# Ruling out fractional charges with products of consecutive integers: 8 electrons in 7 orbitals of the molecule C1=NC[SiH2]N1

The molecule C₂H₆N₂Si (SMILES C1=NC[SiH2]N1, with its heavy atoms numbered from the left). Bond lengths in Å: C1–N2 1.26; C3–H7, C3–H8 1.09. We keep 8 electrons in 7 atom-centred combinations of RHF/6-31G orbitals, and freeze the other 38. They are 1 = sp(C3→H7), 2 = s(H7), 3 = sp(C3→H8), 4 = s(H8), 5 = p(N5), 6 = p(C1), 7 = p(N2). Only h_pp and the Coulomb integrals (pp|qq) are kept, with the mean field of the other repulsion integrals included in h.

H = Σ h_pq E_pq + ½ Σ (pq|rs) (E_pq E_rs − δ_qr E_ps), where E_pq = a†_p↑ a_q↑ + a†_p↓ a_q↓. It is defined by these rounded integrals, in millihartree, with h_pq = h_qp and (pq|rs) = (qp|rs) = (rs|pq). Any others are zero.
h11 = −2976, h22 = −2235, h33 = −2976, h44 = −2235, h55 = −2250, h66 = −2160, h77 = −2456
(11|11) = 789, (11|22) = 489, (11|33) = 655, (11|44) = 379, (11|55) = 191, (11|66) = 211, (11|77) = 315, (22|22) = 819, (22|33) = 379, (22|44) = 265, (22|55) = 153, (22|66) = 168, (22|77) = 240, (33|33) = 789, (33|44) = 489, (33|55) = 191, (33|66) = 211, (33|77) = 315, (44|44) = 819, (44|55) = 153, (44|66) = 168, (44|77) = 240, (55|55) = 650, (55|66) = 324, (55|77) = 216, (66|66) = 632, (66|77) = 355, (77|77) = 731

Proved bounds with decimals are rounded down, and the gaps between bounds come from the printed numbers. Means, estimates and other approximate numbers below are rounded one at a time, so a list of them can miss its exact total in the last digit, and one that shows as zero may just be small. The bounds and gains that are used to compare choices come from unrounded coefficients, so a proof with rounded ones can differ from them. Choices that are combined are tuned again together, so their gains do not simply add.

With no hopping, H depends only on the occupations n_p, which are 0, 1 or 2 and add up to 8:
H = Σ h_pp n_p + ½ Σ (pp|pp) n_p (n_p − 1) + Σ_{p<q} (pp|qq) n_p n_q.
Its lowest value E belongs to the best way of assigning whole electrons to the atoms' orbitals. Finding that is hard in general, and a lower bound that is to stay tight as a real molecule's bonds are pulled apart has to solve a problem of this type. The aim is to prove which assignment is best without listing them all.

## Letting the occupations be any real numbers

Eliminate n7 with the total, and complete the square in each of the others. The weights are all positive, and the constant that is left gives E ≥ −11605.7. All the squares vanish when every orbital has the same potential, as in electronegativity equalization, which happens at
n ≈ (1.18, 0.75, 1.18, 0.75, 1.95, 0.95, 1.24).

## A good assignment

Rounding these so as to keep their total gives the occupations 1111211, with the energy −11553. Now try moving one electron at a time.
From 1111211, the best moves change the energy by 134 for 1 → 3, 143 for 2 → 1, 134 for 3 → 1 and 143 for 4 → 3. None of them lowers it, so E ≤ −11553.

## Using that they are integers

Any sum q of occupations, with signs, is an integer, so (q − k)(q − k − 1) ≥ 0 for every integer k. Products of any two of the n_p and 2 − n_p are nonnegative too. We may subtract positive multiples of these from H, so long as its quadratic part stays positive, and complete the squares again. A product can help only if it is negative where the bound is now reached. And if the proof is to be exact, the product must be zero for the best assignment.

So in each round we use the unrounded occupations to evaluate (q − k)(q − k − 1) for every short sum q, with the k that makes it lowest, and every product of two of the n_p and 2 − n_p. Each table below has up to ten of the negative ones, picked to favour those that are short, strongly negative, and zero for our assignment. Rounding their tuned multiples can make the quadratic part negative, so we try five choices of safety margin and number of decimals, and keep the first whose bound rounds up to the highest integer.

## Round 1

With sums of up to four occupations, there are 560 products to choose from.

| product | its value there | gain, if it alone is added (computed) |
| --- | --- | --- |
| (n1 − 1)(n1 − 2) | −0.15 | 3 |
| (n3 − 1)(n3 − 2) | −0.15 | 3 |
| (n7 − 1)(n7 − 2) | −0.18 | 14 |
| n2 (n2 − 1) | −0.19 | 17 |
| n4 (n4 − 1) | −0.19 | 17 |
| (n1 + n3 − 2)(n1 + n3 − 3) | −0.23 | 23 |
| (n1 + n7 − 2)(n1 + n7 − 3) | −0.24 | 13 |
| (n2 + n4 − 1)(n2 + n4 − 2) | −0.25 | 39 |
| (n2 − n7 + 1)(n2 − n7) | −0.25 | 28 |
| (n3 + n7 − 2)(n3 + n7 − 3) | −0.24 | 13 |

Each of these is zero for 1111211.

Tuning all the multiples together, and leaving out those that add little, subtract
120(n7 − 1)(n7 − 2) + 88 n2 (n2 − 1) + 88 n4 (n4 − 1) + 84(n1 + n3 − 2)(n1 + n3 − 3)
Completing the squares exactly then gives E ≥ −11554.1.

## Round 2

With the best multiples, the squares now vanish at n ≈ (1.00, 1.00, 1.00, 1.00, 1.94, 1.06, 1.00).

| product | its value there | gain, if it alone is added (computed) |
| --- | --- | --- |
| (n5 − 1)(n5 − 2) | −0.05 | 1 |
| (n6 − 1)(n6 − 2) | −0.05 | 1 |
| (n5 − n6)(n5 − n6 − 1) | −0.10 | 1 |
| (n1 + n5 − n6 − 1)(n1 + n5 − n6 − 2) | −0.10 | 1 |
| (n1 + n6 − n5)(n1 + n6 − n5 − 1) | −0.10 | 1 |
| (n2 + n5 − n6 − 1)(n2 + n5 − n6 − 2) | −0.10 | 1 |
| (n2 + n6 − n5)(n2 + n6 − n5 − 1) | −0.10 | 1 |
| (n3 + n5 − n6 − 1)(n3 + n5 − n6 − 2) | −0.10 | 1 |
| (n3 + n6 − n5)(n3 + n6 − n5 − 1) | −0.10 | 1 |
| (n4 + n5 − n6 − 1)(n4 + n5 − n6 − 2) | −0.10 | 1 |

Each of these is zero for 1111211.

Tuning all the multiples together, and leaving out those that add little, subtract in all
110(n7 − 1)(n7 − 2) + 104 n2 (n2 − 1) + 104 n4 (n4 − 1) + 68(n1 + n3 − 2)(n1 + n3 − 3) + 35(n5 − 1)(n5 − 2)
Completing the squares exactly then gives E ≥ −11553.1.

## Result

Every assignment has an integer energy, so the bound can be rounded up. That proves that E = −11553 exactly for this Hamiltonian, and that no assignment is better than 1111211. Letting the occupations be any real numbers made the first bound too low by about 53 millihartree.

# The same method for 8 electrons in 6 orbitals of trifluoroacetic acid with its C4–F7 bond stretched to 3.30 Å

Trifluoroacetic acid (C₂HF₃O₂, SMILES OC(=O)C(F)(F)F, with its heavy atoms numbered from the left), with its C4–F7 bond stretched from 1.34 to 3.30 Å. Bond lengths in Å: C2–C4 1.56; C4–F5 1.34. We keep 8 electrons in 6 atom-centred combinations of RHF/6-31G orbitals, and freeze the other 48. They are 1 = sp(C4→F5), 2 = sp(F5→C4), 3 = sp(C2→C4), 4 = sp(C4→C2), 5 = p(F5), 6 = p′(F5). Only h_pp and the Coulomb integrals (pp|qq) are kept, with the mean field of the other repulsion integrals included in h.

H = Σ h_pq E_pq + ½ Σ (pq|rs) (E_pq E_rs − δ_qr E_ps), where E_pq = a†_p↑ a_q↑ + a†_p↓ a_q↓. It is defined by these rounded integrals, in units of 5 millihartree, with h_pq = h_qp and (pq|rs) = (qp|rs) = (rs|pq). Any others are zero.
h11 = −801, h22 = −1207, h33 = −537, h44 = −701, h55 = −1063, h66 = −1061
(11|11) = 153, (11|22) = 110, (11|33) = 70, (11|44) = 121, (11|55) = 90, (11|66) = 90, (22|22) = 230, (22|33) = 52, (22|44) = 75, (22|55) = 175, (22|66) = 174, (33|33) = 157, (33|44) = 96, (33|55) = 48, (33|66) = 49, (44|44) = 159, (44|55) = 65, (44|66) = 66, (55|55) = 177, (55|66) = 159, (66|66) = 175

With no hopping, H depends only on the occupations n_p, which are 0, 1 or 2 and add up to 8:
H = Σ h_pp n_p + ½ Σ (pp|pp) n_p (n_p − 1) + Σ_{p<q} (pp|qq) n_p n_q.
Its lowest value E belongs to the best way of assigning whole electrons to the atoms' orbitals.

## Letting the occupations be any real numbers

Eliminate n6 with the total, and complete the square in each of the others. The weights are all positive, and the constant that is left gives E ≥ −4513.93. All the squares vanish when every orbital has the same potential, as in electronegativity equalization, which happens at
n ≈ (0.40, 2.27, 0.79, 1.38, 1.57, 1.59).

## A good assignment

Rounding these so as to keep their total gives the occupations 021122, with the energy −4480. Now try moving one electron at a time.
From 021122, the best moves change the energy by −15 for 5 → 1, 6 for 5 → 4, −15 for 6 → 1 and 5 for 6 → 4. Take 5 → 1.
From 121112, the best moves change the energy by 21 for 1 → 4, 15 for 1 → 5, 27 for 2 → 5 and 0 for 6 → 5. None of them lowers it, so E ≤ −4495.

## Round 1

With sums of up to four occupations, there are 302 products to choose from.

| product | its value there | gain, if it alone is added (computed) |
| --- | --- | --- |
| (n2 − 2)(n2 − 3) | −0.20 | 1.7 |
| (n4 − 1)(n4 − 2) | −0.23 | 3.5 |
| (n5 − 1)(n5 − 2) | −0.24 | 2.6 |
| (n6 − 1)(n6 − 2) | −0.24 | 2.3 |
| n1 (n1 − 1) | −0.24 | 3.9 |
| n2 (2 − n2) | −0.61 | 1.7 |
| n3 (n3 − 1) | −0.17 | 2.5 |
| (n2 + n4 − 3)(n2 + n4 − 4) | −0.23 | 1.3 |
| (n3 + n5 − 2)(n3 + n5 − 3) | −0.23 | 1.6 |
| (n3 + n6 − 2)(n3 + n6 − 3) | −0.24 | 1.7 |

Each of these is zero for 121112.

Tuning all the multiples together, and leaving out those that add little, subtract
4(n4 − 1)(n4 − 2) + 21 n1 (n1 − 1) + 6 n2 (2 − n2) + 17 n3 (n3 − 1) + 8(n3 + n5 − 2)(n3 + n5 − 3) + 8(n3 + n6 − 2)(n3 + n6 − 3)
Completing the squares exactly then gives E ≥ −4500.37.

## Round 2

With the best multiples the quadratic part becomes flat in some directions, so the bound is now reached on a whole line or plane, and what matters is a product's mean over a distribution there. The distribution that the products so far can't rule out has means and variances of about
(0.43, 2.00, 1.00, 1.17, 1.70, 1.70) and (0.25, 0.01, 0.00, 0.14, 0.24, 0.18).

| product | its mean there | gain, if it alone is added (computed) |
| --- | --- | --- |
| (n1 + n4 − 1)(n1 + n4 − 2) | −0.23 | 2.4 |
| (n1 − n6 + 2)(n1 − n6 + 1) | −0.19 | 0.0 |
| (n4 − n5 + 1)(n4 − n5) | −0.24 | 0.1 |
| (n5 + n6 − 3)(n5 + n6 − 4) | −0.24 | 3.3 |
| (n1 + n2 + n4 − 3)(n1 + n2 + n4 − 4) | −0.24 | 1.8 |
| (n1 + n3 + n4 − 2)(n1 + n3 + n4 − 3) | −0.22 | 5.0 |
| (n2 + n4 − n5 − 1)(n2 + n4 − n5 − 2) | −0.25 | 0.0 |
| (n2 + n5 + n6 − 5)(n2 + n5 + n6 − 6) | −0.22 | 5.0 |
| (n3 + n5 + n6 − 4)(n3 + n5 + n6 − 5) | −0.24 | 1.8 |
| (n3 + n5 − n4 − 1)(n3 + n5 − n4 − 2) | −0.24 | 0.0 |

Each of these is zero for 121112.

Tuning all the multiples together, and leaving out those that add little, subtract in all
15 n1 (n1 − 1) + 3 n2 (2 − n2) + 13 n3 (n3 − 1) + 9(n3 + n5 − 2)(n3 + n5 − 3) + 7(n3 + n6 − 2)(n3 + n6 − 3) + 37(n2 + n5 + n6 − 5)(n2 + n5 + n6 − 6)
Completing the squares exactly then gives E ≥ −4495.34.

## Result

Every assignment has an integer energy, so the bound can be rounded up. That proves that E = −4495 exactly for this Hamiltonian, and that no assignment is better than 121112. Letting the occupations be any real numbers made the first bound too low by about 95 millihartree.

# The same method for 12 electrons in 10 orbitals of the methanethiolate ion with its C–H5 bond stretched to 2.40 Å

The methanethiolate ion (CH₃S⁻, SMILES C[S-]), with its C–H5 bond stretched from 1.10 to 2.40 Å. Its heavy atoms lie in the xy plane. Bond lengths in Å: C–S 1.81; C–H3, C–H4 1.10. We keep 12 electrons in 10 atom-centred combinations of RHF/def2-SVP orbitals, and freeze the other 14. They are 1 = sp(C→H3), 2 = s(H3), 3 = sp(C→H4), 4 = s(H4), 5 = p(C→H5), 6 = s(H5), 7 = sp(C→S), 8 = sp(S→C), 9 = p(S), 10 = pz(S). Only h_pp and the Coulomb integrals (pp|qq) are kept, with the mean field of the other repulsion integrals included in h.

H = Σ h_pq E_pq + ½ Σ (pq|rs) (E_pq E_rs − δ_qr E_ps), where E_pq = a†_p↑ a_q↑ + a†_p↓ a_q↓. It is defined by these rounded integrals, in units of 5 millihartree, with h_pq = h_qp and (pq|rs) = (qp|rs) = (rs|pq). Any others are zero.
h1,1 = −918, h2,2 = −659, h3,3 = −918, h4,4 = −659, h5,5 = −864, h6,6 = −473, h7,7 = −952, h8,8 = −778, h9,9 = −678, h10,10 = −673
(1,1|1,1) = 162, (1,1|2,2) = 100, (1,1|3,3) = 128, (1,1|4,4) = 74, (1,1|5,5) = 118, (1,1|6,6) = 43, (1,1|7,7) = 122, (1,1|8,8) = 63, (1,1|9,9) = 50, (1,1|10,10) = 50, (2,2|2,2) = 160, (2,2|3,3) = 74, (2,2|4,4) = 53, (2,2|5,5) = 73, (2,2|6,6) = 35, (2,2|7,7) = 72, (2,2|8,8) = 47, (2,2|9,9) = 41, (2,2|10,10) = 41, (3,3|3,3) = 162, (3,3|4,4) = 100, (3,3|5,5) = 118, (3,3|6,6) = 43, (3,3|7,7) = 122, (3,3|8,8) = 63, (3,3|9,9) = 50, (3,3|10,10) = 50, (4,4|4,4) = 160, (4,4|5,5) = 73, (4,4|6,6) = 35, (4,4|7,7) = 72, (4,4|8,8) = 47, (4,4|9,9) = 41, (4,4|10,10) = 41, (5,5|5,5) = 122, (5,5|6,6) = 51, (5,5|7,7) = 114, (5,5|8,8) = 62, (5,5|9,9) = 51, (5,5|10,10) = 49, (6,6|6,6) = 112, (6,6|7,7) = 43, (6,6|8,8) = 32, (6,6|9,9) = 30, (6,6|10,10) = 30, (7,7|7,7) = 154, (7,7|8,8) = 83, (7,7|9,9) = 62, (7,7|10,10) = 61, (8,8|8,8) = 116, (8,8|9,9) = 91, (8,8|10,10) = 90, (9,9|9,9) = 94, (9,9|10,10) = 83, (10,10|10,10) = 94

With no hopping, H depends only on the occupations n_p, which are 0, 1 or 2 and add up to 12:
H = Σ h_pp n_p + ½ Σ (pp|pp) n_p (n_p − 1) + Σ_{p<q} (pp|qq) n_p n_q.
Its lowest value E belongs to the best way of assigning whole electrons to the atoms' orbitals.

## Letting the occupations be any real numbers

Eliminate n10 with the total, and complete the square in each of the others. The weights are all positive, and the constant that is left gives E ≥ −4709.07. All the squares vanish when every orbital has the same potential, as in electronegativity equalization, which happens at
n ≈ (1.01, 0.81, 1.01, 0.81, 1.00, 1.45, 1.40, 1.00, 1.78, 1.73).

## A good assignment

Rounding these so as to keep their total gives the occupations 1111111122, with the energy −4687. Now try moving one electron at a time.
From 1111111122, the best moves change the energy by 12 for 8 → 7, 8 for 9 → 8, 12 for 10 → 6 and 8 for 10 → 8. None of them lowers it, so E ≤ −4687.

## Round 1

With sums of up to four occupations, there are 2450 products to choose from.

| product | its value there | gain, if it alone is added (computed) |
| --- | --- | --- |
| (n10 − 1)(n10 − 2) | −0.20 | 0.7 |
| (n6 − 1)(n6 − 2) | −0.25 | 10.1 |
| (n7 − 1)(n7 − 2) | −0.24 | 2.8 |
| (n9 − 1)(n9 − 2) | −0.17 | 0.4 |
| n2 (n2 − 1) | −0.15 | 1.7 |
| n4 (n4 − 1) | −0.15 | 1.7 |
| (n1 + n6 − 2)(n1 + n6 − 3) | −0.25 | 2.5 |
| (n2 + n10 − 2)(n2 + n10 − 3) | −0.25 | 1.7 |
| (n4 + n10 − 2)(n4 + n10 − 3) | −0.25 | 1.7 |
| (n9 + n10 − 3)(n9 + n10 − 4) | −0.25 | 2.3 |

Each of these is zero for 1111111122.

Tuning all the multiples together, and leaving out those that add little, subtract
38(n6 − 1)(n6 − 2) + 14(n7 − 1)(n7 − 2) + 17 n2 (n2 − 1) + 17 n4 (n4 − 1) + 7(n9 + n10 − 3)(n9 + n10 − 4)
Completing the squares exactly then gives E ≥ −4692.76.

## Round 2

With the best multiples the quadratic part becomes flat in some directions, so the bound is now reached on a whole line or plane, and what matters is a product's mean over a distribution there. The distribution that the products so far can't rule out has means and variances of about
(0.93, 1.00, 0.93, 1.00, 1.43, 1.02, 1.04, 1.08, 1.78, 1.78) and (0.00, 0.00, 0.00, 0.00, 0.00, 0.02, 0.04, 0.18, 0.07, 0.05).

| product | its mean there | gain, if it alone is added (computed) |
| --- | --- | --- |
| (n10 − 1)(n10 − 2) | −0.12 | 0.1 |
| (n5 − 1)(n5 − 2) | −0.24 | 0.9 |
| (n1 + n5 − 2)(n1 + n5 − 3) | −0.23 | 0.5 |
| (n1 − n5 + 1)(n1 − n5) | −0.25 | 0.8 |
| (n2 + n5 − 2)(n2 + n5 − 3) | −0.24 | 0.8 |
| (n3 + n5 − 2)(n3 + n5 − 3) | −0.23 | 0.5 |
| (n3 − n5 + 1)(n3 − n5) | −0.25 | 0.8 |
| (n4 + n5 − 2)(n4 + n5 − 3) | −0.24 | 0.8 |
| (n5 + n6 − 2)(n5 + n6 − 3) | −0.22 | 0.8 |
| (n5 + n7 − 2)(n5 + n7 − 3) | −0.22 | 0.8 |

Each of these is zero for 1111111122.

Tuning all the multiples together, and leaving out those that add little, subtract in all
37.4(n6 − 1)(n6 − 2) + 13(n7 − 1)(n7 − 2) + 15.9 n2 (n2 − 1) + 15.9 n4 (n4 − 1) + 5.4(n9 + n10 − 3)(n9 + n10 − 4) + 5.5(n5 + n6 − 2)(n5 + n6 − 3) + 5(n5 + n7 − 2)(n5 + n7 − 3)
Completing the squares exactly then gives E ≥ −4690.84.

## Round 3

With the best multiples the quadratic part becomes flat in some directions, so the bound is now reached on a whole line or plane, and what matters is a product's mean over a distribution there. The distribution that the products so far can't rule out has means and variances of about
(1.00, 1.00, 1.00, 1.00, 1.00, 1.05, 1.32, 0.90, 1.91, 1.84) and (0.02, 0.00, 0.02, 0.00, 0.00, 0.04, 0.22, 0.21, 0.05, 0.05).

| product | its mean there | gain, if it alone is added (computed) |
| --- | --- | --- |
| (n10 − 1)(n10 − 2) | −0.09 | 0.1 |
| (n6 + n7 − 2)(n6 + n7 − 3) | −0.16 | 0.5 |
| (n7 + n8 − 2)(n7 + n8 − 3) | −0.17 | 0.2 |
| (n7 − n10 + 1)(n7 − n10) | −0.19 | 0.3 |
| (n7 − n9 + 1)(n7 − n9) | −0.18 | 0.3 |
| (n1 + n6 + n7 − 3)(n1 + n6 + n7 − 4) | −0.22 | 0.4 |
| (n3 + n6 + n7 − 3)(n3 + n6 + n7 − 4) | −0.22 | 0.4 |
| (n6 + n7 − n10)(n6 + n7 − n10 − 1) | −0.25 | 0.4 |
| (n6 + n7 − n9)(n6 + n7 − n9 − 1) | −0.25 | 0.4 |
| (n8 + n9 + n10 − 4)(n8 + n9 + n10 − 5) | −0.23 | 3.2 |

Each of these is zero for 1111111122.

Tuning all the multiples together, and leaving out those that add little, subtract in all
31(n6 − 1)(n6 − 2) + 12(n7 − 1)(n7 − 2) + 21 n2 (n2 − 1) + 21 n4 (n4 − 1) + 5(n9 + n10 − 3)(n9 + n10 − 4) + 5(n5 + n6 − 2)(n5 + n6 − 3) + 3(n5 + n7 − 2)(n5 + n7 − 3) + 19(n8 + n9 + n10 − 4)(n8 + n9 + n10 − 5)
Completing the squares exactly then gives E ≥ −4687.87.

## Result

Every assignment has an integer energy, so the bound can be rounded up. That proves that E = −4687 exactly for this Hamiltonian, and that no assignment is better than 1111111122. Letting the occupations be any real numbers made the first bound too low by about 110 millihartree.

# The same method for H₈⁻ as a flat ring with equal angles and spacing 0.85 Å

H₈⁻, as a flat ring with equal angles and spacing 0.85 Å. We keep all 9 electrons, in 8 atom-centred combinations of ROHF/STO-6G orbitals of the doublet. They are 1 = s(H1), 2 = s(H2), 3 = s(H3), 4 = s(H4), 5 = s(H5), 6 = s(H6), 7 = s(H7), 8 = s(H8). Only h_pp and the Coulomb integrals (pp|qq) are kept, with the mean field of the other repulsion integrals included in h.

H = Σ h_pq E_pq + ½ Σ (pq|rs) (E_pq E_rs − δ_qr E_ps), where E_pq = a†_p↑ a_q↑ + a†_p↓ a_q↓. It is defined by these rounded integrals, in units of 5 millihartree, with h_pq = h_qp and (pq|rs) = (qp|rs) = (rs|pq). Any others are zero.
h11 = −536, h22 = −537, h33 = −536, h44 = −537, h55 = −536, h66 = −537, h77 = −536, h88 = −537
(11|11) = 189, (11|22) = 105, (11|33) = 62, (11|44) = 48, (11|55) = 44, (11|66) = 48, (11|77) = 62, (11|88) = 105, (22|22) = 189, (22|33) = 105, (22|44) = 62, (22|55) = 48, (22|66) = 44, (22|77) = 48, (22|88) = 62, (33|33) = 189, (33|44) = 105, (33|55) = 62, (33|66) = 48, (33|77) = 44, (33|88) = 48, (44|44) = 189, (44|55) = 105, (44|66) = 62, (44|77) = 48, (44|88) = 44, (55|55) = 189, (55|66) = 105, (55|77) = 62, (55|88) = 48, (66|66) = 189, (66|77) = 105, (66|88) = 62, (77|77) = 189, (77|88) = 105, (88|88) = 189

With no hopping, H depends only on the occupations n_p, which are 0, 1 or 2 and add up to 9:
H = Σ h_pp n_p + ½ Σ (pp|pp) n_p (n_p − 1) + Σ_{p<q} (pp|qq) n_p n_q.
Its lowest value E belongs to the best way of assigning whole electrons to the atoms' orbitals.

## Letting the occupations be any real numbers

Eliminate n8 with the total, and complete the square in each of the others. The weights are all positive, and the constant that is left gives E ≥ −2322.59. All the squares vanish when every orbital has the same potential, as in electronegativity equalization, which happens at
n ≈ (1.12, 1.13, 1.12, 1.13, 1.12, 1.13, 1.12, 1.13).

## A good assignment

Rounding these so as to keep their total gives the occupations 12111111, with the energy −2270. Now try moving one electron at a time.
From 12111111, the best moves change the energy by 1 for 2 → 1, 0 for 2 → 4, 0 for 2 → 6 and 0 for 2 → 8. None of them lowers it, so E ≤ −2270.

## Round 1

With sums of up to four occupations, there are 968 products to choose from.

| product | its value there | gain, if it alone is added (computed) |
| --- | --- | --- |
| (n1 − 1)(n1 − 2) | −0.10 | 0.7 |
| (n2 − 1)(n2 − 2) | −0.12 | 0.9 |
| (n3 − 1)(n3 − 2) | −0.10 | 0.7 |
| (n4 − 1)(n4 − 2) | −0.12 | 0.9 |
| (n5 − 1)(n5 − 2) | −0.10 | 0.7 |
| (n6 − 1)(n6 − 2) | −0.12 | 0.9 |
| (n7 − 1)(n7 − 2) | −0.10 | 0.7 |
| (n8 − 1)(n8 − 2) | −0.12 | 0.9 |
| (n2 + n4 − 2)(n2 + n4 − 3) | −0.20 | 1.8 |
| (n2 + n6 − 2)(n2 + n6 − 3) | −0.20 | 1.9 |

Each of these is zero for 12111111.

Tuning all the multiples together, and leaving out those that add little, subtract
24.8(n1 − 1)(n1 − 2) + 26.1(n2 − 1)(n2 − 2) + 24.8(n3 − 1)(n3 − 2) + 26.1(n4 − 1)(n4 − 2) + 24.8(n5 − 1)(n5 − 2) + 26.1(n6 − 1)(n6 − 2) + 24.8(n7 − 1)(n7 − 2) + 26.1(n8 − 1)(n8 − 2)
Completing the squares exactly then gives E ≥ −2300.30.

## Round 2

With the best multiples the quadratic part becomes flat in some directions, so the bound is now reached on a whole line or plane, and what matters is a product's mean over a distribution there. The distribution that the products so far can't rule out has means and variances of about
(1.12, 1.12, 1.13, 1.13, 1.13, 1.12, 1.12, 1.13) and (0.11, 0.11, 0.11, 0.11, 0.11, 0.11, 0.11, 0.11).

| product | its mean there | gain, if it alone is added (computed) |
| --- | --- | --- |
| (n1 + n2 − 2)(n1 + n2 − 3) | −0.19 | 3.0 |
| (n1 + n4 − 2)(n1 + n4 − 3) | −0.19 | 1.5 |
| (n1 + n6 − 2)(n1 + n6 − 3) | −0.19 | 1.5 |
| (n1 + n8 − 2)(n1 + n8 − 3) | −0.19 | 3.0 |
| (n2 + n3 − 2)(n2 + n3 − 3) | −0.19 | 3.0 |
| (n3 + n4 − 2)(n3 + n4 − 3) | −0.19 | 3.0 |
| (n3 + n8 − 2)(n3 + n8 − 3) | −0.19 | 1.5 |
| (n4 + n5 − 2)(n4 + n5 − 3) | −0.19 | 3.0 |
| (n5 + n8 − 2)(n5 + n8 − 3) | −0.19 | 1.5 |
| (n7 + n8 − 2)(n7 + n8 − 3) | −0.19 | 3.0 |

Each of these is zero for 12111111.

Tuning all the multiples together, and leaving out those that add little, subtract in all
14.5(n4 − 1)(n4 − 2) + 22.5(n5 − 1)(n5 − 2) + 27.5(n6 − 1)(n6 − 2) + 17.8(n7 − 1)(n7 − 2) + 30.2(n1 + n2 − 2)(n1 + n2 − 3) + 30.4(n1 + n8 − 2)(n1 + n8 − 3) + 30.9(n2 + n3 − 2)(n2 + n3 − 3) + 26.7(n3 + n4 − 2)(n3 + n4 − 3) + 12.9(n4 + n5 − 2)(n4 + n5 − 3) + 20.8(n7 + n8 − 2)(n7 + n8 − 3)
Completing the squares exactly then gives E ≥ −2285.82.

## Round 3

With the best multiples the quadratic part becomes flat in some directions, so the bound is now reached on a whole line or plane, and what matters is a product's mean over a distribution there. The distribution that the products so far can't rule out has means and variances of about
(1.03, 1.14, 1.17, 1.02, 1.14, 1.24, 1.10, 1.16) and (0.09, 0.05, 0.09, 0.01, 0.12, 0.18, 0.09, 0.03).

| product | its mean there | gain, if it alone is added (computed) |
| --- | --- | --- |
| (n8 − 1)(n8 − 2) | −0.11 | 0.6 |
| (n2 + n5 − 2)(n2 + n5 − 3) | −0.17 | 0.4 |
| (n2 + n7 − 2)(n2 + n7 − 3) | −0.17 | 0.4 |
| (n2 + n8 − 2)(n2 + n8 − 3) | −0.20 | 1.3 |
| (n3 + n5 − 2)(n3 + n5 − 3) | −0.17 | 0.3 |
| (n3 + n8 − 2)(n3 + n8 − 3) | −0.18 | 0.8 |
| (n5 + n6 − 2)(n5 + n6 − 3) | −0.21 | 1.4 |
| (n6 + n7 − 2)(n6 + n7 − 3) | −0.19 | 1.7 |
| (n6 + n8 − 2)(n6 + n8 − 3) | −0.17 | 0.6 |
| (n6 + n7 + n8 − 3)(n6 + n7 + n8 − 4) | −0.24 | 2.6 |

Each of these is zero for 12111111.

Tuning all the multiples together, and leaving out those that add little, subtract in all
9(n4 − 1)(n4 − 2) + 10(n6 − 1)(n6 − 2) + 12(n7 − 1)(n7 − 2) + 27(n1 + n2 − 2)(n1 + n2 − 3) + 30(n1 + n8 − 2)(n1 + n8 − 3) + 25(n2 + n3 − 2)(n2 + n3 − 3) + 24(n3 + n4 − 2)(n3 + n4 − 3) + 25(n4 + n5 − 2)(n4 + n5 − 3) + 19(n7 + n8 − 2)(n7 + n8 − 3) + 10(n2 + n8 − 2)(n2 + n8 − 3) + 11(n3 + n5 − 2)(n3 + n5 − 3) + 25(n5 + n6 − 2)(n5 + n6 − 3) + 16(n6 + n7 − 2)(n6 + n7 − 3) + 10(n6 + n7 + n8 − 3)(n6 + n7 + n8 − 4)
Completing the squares exactly then gives E ≥ −2277.34.

## Round 4

With the best multiples the quadratic part becomes flat in some directions, so the bound is now reached on a whole line or plane, and what matters is a product's mean over a distribution there. The distribution that the products so far can't rule out has means and variances of about
(1.19, 1.07, 1.11, 1.21, 1.10, 1.09, 1.17, 1.05) and (0.12, 0.08, 0.10, 0.17, 0.09, 0.08, 0.14, 0.03).

| product | its mean there | gain, if it alone is added (computed) |
| --- | --- | --- |
| (n1 + n3 − 2)(n1 + n3 − 3) | −0.17 | 0.6 |
| (n1 + n7 − 2)(n1 + n7 − 3) | −0.20 | 1.0 |
| (n2 + n4 − 2)(n2 + n4 − 3) | −0.17 | 0.8 |
| (n4 + n6 − 2)(n4 + n6 − 3) | −0.18 | 0.9 |
| (n5 + n7 − 2)(n5 + n7 − 3) | −0.14 | 0.7 |
| (n1 + n2 + n7 − 3)(n1 + n2 + n7 − 4) | −0.21 | 0.9 |
| (n1 + n3 + n8 − 3)(n1 + n3 + n8 − 4) | −0.21 | 0.9 |
| (n1 + n6 + n7 − 3)(n1 + n6 + n7 − 4) | −0.21 | 1.0 |
| (n2 + n3 + n4 − 3)(n2 + n3 + n4 − 4) | −0.18 | 1.0 |
| (n5 + n7 + n8 − 3)(n5 + n7 + n8 − 4) | −0.19 | 0.9 |

Each of these is zero for 12111111.

Tuning all the multiples together, and leaving out those that add little, subtract in all
4.5(n6 − 1)(n6 − 2) + 8.5(n7 − 1)(n7 − 2) + 23.4(n1 + n2 − 2)(n1 + n2 − 3) + 27.7(n1 + n8 − 2)(n1 + n8 − 3) + 26.6(n2 + n3 − 2)(n2 + n3 − 3) + 27.7(n3 + n4 − 2)(n3 + n4 − 3) + 25.4(n4 + n5 − 2)(n4 + n5 − 3) + 17.3(n7 + n8 − 2)(n7 + n8 − 3) + 9(n2 + n8 − 2)(n2 + n8 − 3) + 6(n3 + n5 − 2)(n3 + n5 − 3) + 28.7(n5 + n6 − 2)(n5 + n6 − 3) + 14.1(n6 + n7 − 2)(n6 + n7 − 3) + 14.3(n6 + n7 + n8 − 3)(n6 + n7 + n8 − 4) + 1.6(n1 + n3 − 2)(n1 + n3 − 3) + 5.5(n1 + n7 − 2)(n1 + n7 − 3) + 5.1(n2 + n4 − 2)(n2 + n4 − 3) + 7.8(n4 + n6 − 2)(n4 + n6 − 3) + 2.2(n5 + n7 − 2)(n5 + n7 − 3) + 3.1(n1 + n2 + n7 − 3)(n1 + n2 + n7 − 4) + 4.2(n1 + n3 + n8 − 3)(n1 + n3 + n8 − 4) + 3.3(n1 + n6 + n7 − 3)(n1 + n6 + n7 − 4) + 4.3(n5 + n7 + n8 − 3)(n5 + n7 + n8 − 4)
Completing the squares exactly then gives E ≥ −2271.57.

Before leaving any out or rounding, this round's tuning reached about −2271.16 (computed, not proved). We allow at most four rounds, so we stop here.

## Result

Every assignment has an integer energy, so the bound can be rounded up. That proves that −2271 ≤ E ≤ −2270 for this Hamiltonian, which leaves open whether 12111111 is the best assignment.